Sums of squares for a spin-½ chain with XX, XZ and ZX terms

Each site n ∈ ℤ has a spin ½, with Pauli matrices Xₙ, Yₙ, Zₙ, and

H = Σₙ [−XₙXₙ₊₁ − XₙZₙ₊₁ − ZₙXₙ₊₁].

Bound the ground-state energy per site, e, by writing H as a constant plus squares.

Bounds are rounded outwards (lower ones down, upper ones up), but values after ≈ are rounded to the nearest. Gaps come from the printed numbers.

Term by term, e ≥ −3. Anticommuting terms do better, with a term shared among its translates where that helps: (−0.5X₁Z₂ − 0.5X₂Z₃)² = 0.5 and (−X₁X₂ − 0.5Z₁X₂ − 0.5Z₂X₃)² = 1.5, so e ≥ −√0.5 − √1.5 ≥ −1.932.

A square A†A has a nonnegative mean, and a Pauli string's lies in [−1, 1]. Write ≃ for equality once summed over translates.
A = 7 − 4X₁Z₂ − 4X₂X₃ − 4X₂Z₃ has A†A = 97 − 56X₁Z₂ − 56X₂X₃ − 56X₂Z₃ ≃ 97 − 56X₁X₂ − 112X₁Z₂.
B = 7 − 4X₁X₂ − 4Z₁X₂ − 4Z₂X₃ has B†B = 97 − 56X₁X₂ − 56Z₁X₂ − 56Z₂X₃ ≃ 97 − 56X₁X₂ − 112Z₁X₂.
The summand of H is then ≃ (1/112) A†A + (1/112) B†B − 97/56, so e ≥ −97/56 ≈ −1.7321.

Matrix-product states of bond dimension χ give e ≤ −1.6770 (χ = 2) and −1.6776 (χ = 4 to 32). From its unrounded means, the best has ⟨A†A⟩ = 3.054 and ⟨B†B⟩ = 3.054. With their weights these contribute 0.0273 + 0.0273 = 0.0546, which up to rounding is its excess over −97/56. The best product state found has −1.6180, which puts the correlation energy at about 0.0596. Gaps to −1.6776 below are fractions of that.

A semidefinite program finds the best squares built from all strings, of limited length, in a window of sites, with leftover terms of H bounded by their size:

most factors | most sites spanned | window | strings | e ≥ | gap | time
1 | 1 | 4 | 13 | −2.237 | 939% | 0.02 s
1 | 1 | 12 | 37 | −2.237 | 939% | 0.03 s
2 | 2 | 4 | 40 | −1.7321 | 91% | 0.02 s
2 | 2 | 10 | 112 | −1.699 | 36% | 0.1 s
2 | 3 | 6 | 100 | −1.698 | 34% | 0.1 s
3 | 3 | 4 | 112 | −1.7321 | 91% | 0.09 s
3 | 3 | 6 | 208 | −1.689 | 19% | 0.7 s
2 | 3 | 10 | 184 | −1.694 | 28% | 1 s
3 | 3 | 8 | 304 | −1.6802 | 4.4% | 5 s
3 | 4 | 6 | 397 | −1.689 | 19% | 3 s

So −1.6802 ≤ e ≤ −1.6776. The lower bound comes from the row (3, 3, 8), by a separate certificate that is not printed.

uncertified mean | best row's optimum | trial state
XₙXₙ₊₁ | 0.635 | 0.643
XₙZₙ₊₁ | 0.523 | 0.517
ZₙXₙ₊₁ | 0.523 | 0.517